Lower bounds from spin-reflection positivity for a 12-site piece of the square lattice in the Hubbard model

The sites, with one orbital each, lie on a square grid:

     1   2   3   4   5   6
 7   8   9          10  11  12

The 13 nearest-neighbour bonds are 1–2–3–4–5–6, 7–8–9, 10–11–12, 1–8, 2–9, 5–10 and 6–11. The Hamiltonian is H = −t Σ hᵢⱼ + U Σ nᵢ↑nᵢ↓, where hᵢⱼ = Σσ (c†ᵢσ cⱼσ + h.c.) hops along a bond. Here t = 1 and U = 2, so energies are in units of t.

E(M) is the lowest energy of this finite lattice model with 12 electrons and Sᶻ = M, that is, with total spin at least M. We certify these energies and the spin gap.

Bounds are rounded outwards (lower ones down, upper ones up), unless marked ≈. Differences and percentages come from the printed numbers.

Sites 1, 3, 5, 7, 9 and 11 form one sublattice, against six in the other, and we start from half the difference, M = 0. Exchange particles and holes for the down spins, with a sign on one sublattice. A state becomes a 924×924 matrix W, indexed by the occupations a of six up electrons and b of six down holes. H acts as L(W) = TW + WT + D∘W, where T is the spinless hopping, ∘ multiplies entries, and D(a, b) = 12 − 2a·b. The cross term is minus a Gram matrix.

Replacing a Hermitian W by |W| can't raise that term and changes no other, so some lowest state has W₀ ⪰ 0 (Lieb). If W ≻ 0 and L(W) ⪰ eW, then E(0) tr(W₀W) = tr(W₀L(W)) ≥ e tr(W₀W). This matrix form of Barta's bound needs only 924×924 factorizations for 853,776 amplitudes. The one-electron levels are ±2.326, ±2.202, ±1.384, ±0.843, ±0.335 and 0 (twice). W = 1 has L(W) = 2T, so the lowest six give e ≈ 2×(−7.090) = −14.180. The best determinant found gives −8.99869 and a converged Lanczos vector −9.60608. Errors below are measured from the latter, as shares of the correlation energy between the two, 0.60739.

The matrix exp(−βT) is a projected spin-density-wave state, and multiplying its entries by exp(−gD), a Gutzwiller factor, keeps it positive. With tr W² = 1 and δ = 10⁻⁷ added to the diagonal, the largest e and the Rayleigh quotient bracket E(0) (a dash is below −100):

β | g = 0 | g = 0.05 | g = 0.1 | g = 0.2 | g = 0.3
0.3 | [−11.4, −6.3] | [−11.6, −6.0] | [−11.8, −5.6] | [−12.1, −4.8] | [−12.4, −4.1]
0.5 | [−10.58, −8.1] | [−10.7, −7.9] | [−10.9, −7.6] | [−11.3, −6.8] | [−11.6, −6.0]
0.7 | [−27, −8.84] | [−11.3, −8.77] | [−10.36, −8.61] | [−10.8, −8.0] | [−11.1, −7.3]
1.5 | [–, −9.00] | [−43, −9.25] | [−17.8, −9.39] | [−10.06, −9.37] | [−10.40, −8.97]
3 | [–, −8.82] | [−57, −9.14] | [−30, −9.36] | [−18.5, −9.50] | [−15.4, −9.26]
10 | [–, −8.69] | [–, −9.02] | [−69, −9.26] | [−40, −9.43] | [−31, −9.24]

The best lower bound here, at β = 1.5 and g = 0.2, errs by 75%, and the best upper bound, at β = 3 and g = 0.2, by 17%. The latter state's own lower bound is worse than that of W = 1. Lanczos vectors grown from W = 1 needn't be positive, so δ is tuned for their lower bounds.

steps | least eigenvalue of W | δ | E(0) ≥ | error | E(0) ≤ | error
4 | −0.02 | 0.03 | −11.17 | 257% | −7.993 | 266%
8 | −0.006 | 0.03 | −10.30 | 114% | −9.388 | 36%
12 | −0.003 | 0.03 | −11.38 | 292% | −9.561 | 7.4%
16 | −0.001 | 0.01 | −11.02 | 233% | −9.596 | 1.7%
24 | −2×10⁻⁴ | 0.001 | −9.84 | 39% | −9.60573 | 0.058%
32 | −2×10⁻⁶ | 10⁻⁴ | −9.640 | 5.6% | −9.60607 | 0.0016%

After 85 Lanczos steps, W's eigenvalues begin 0.620, 0.620, 0.176, 0.176 and 0.153, and two of the 924 are below 10⁻⁷. With δ = 10⁻⁷ it proves −9.60610 ≤ E(0) ≤ −9.60608, in 6.5 s. Other sectors go the same way.

M | size of W | free electrons | E(M) ≥ | E(M) ≤ | E(M) − E(M − 1)
0 | 924 | −14.180 | −9.6061 | −9.6060 | –
1 | 792 | −14.180 | −9.5866 | −9.5865 | [0.0194, 0.0196]
2 | 495 | −13.510 | −9.2067 | −9.2066 | [0.3798, 0.3800]
3 | 220 | −11.824 | −8.0399 | −8.0398 | [1.1667, 1.1669]
4 | 66 | −9.056 | −6.2007 | −6.2006 | [1.8391, 1.8393]
5 | 12 | −4.652 | −3.1245 | −3.1244 | [3.0761, 3.0763]
6 | 1 | 0.000 | 0.0000 | 0.0000 | [3.1244, 3.1245]

So the ground state is a singlet, and the lowest state of higher spin is 0.0194 to 0.0196 above it, against 0.000 for free electrons.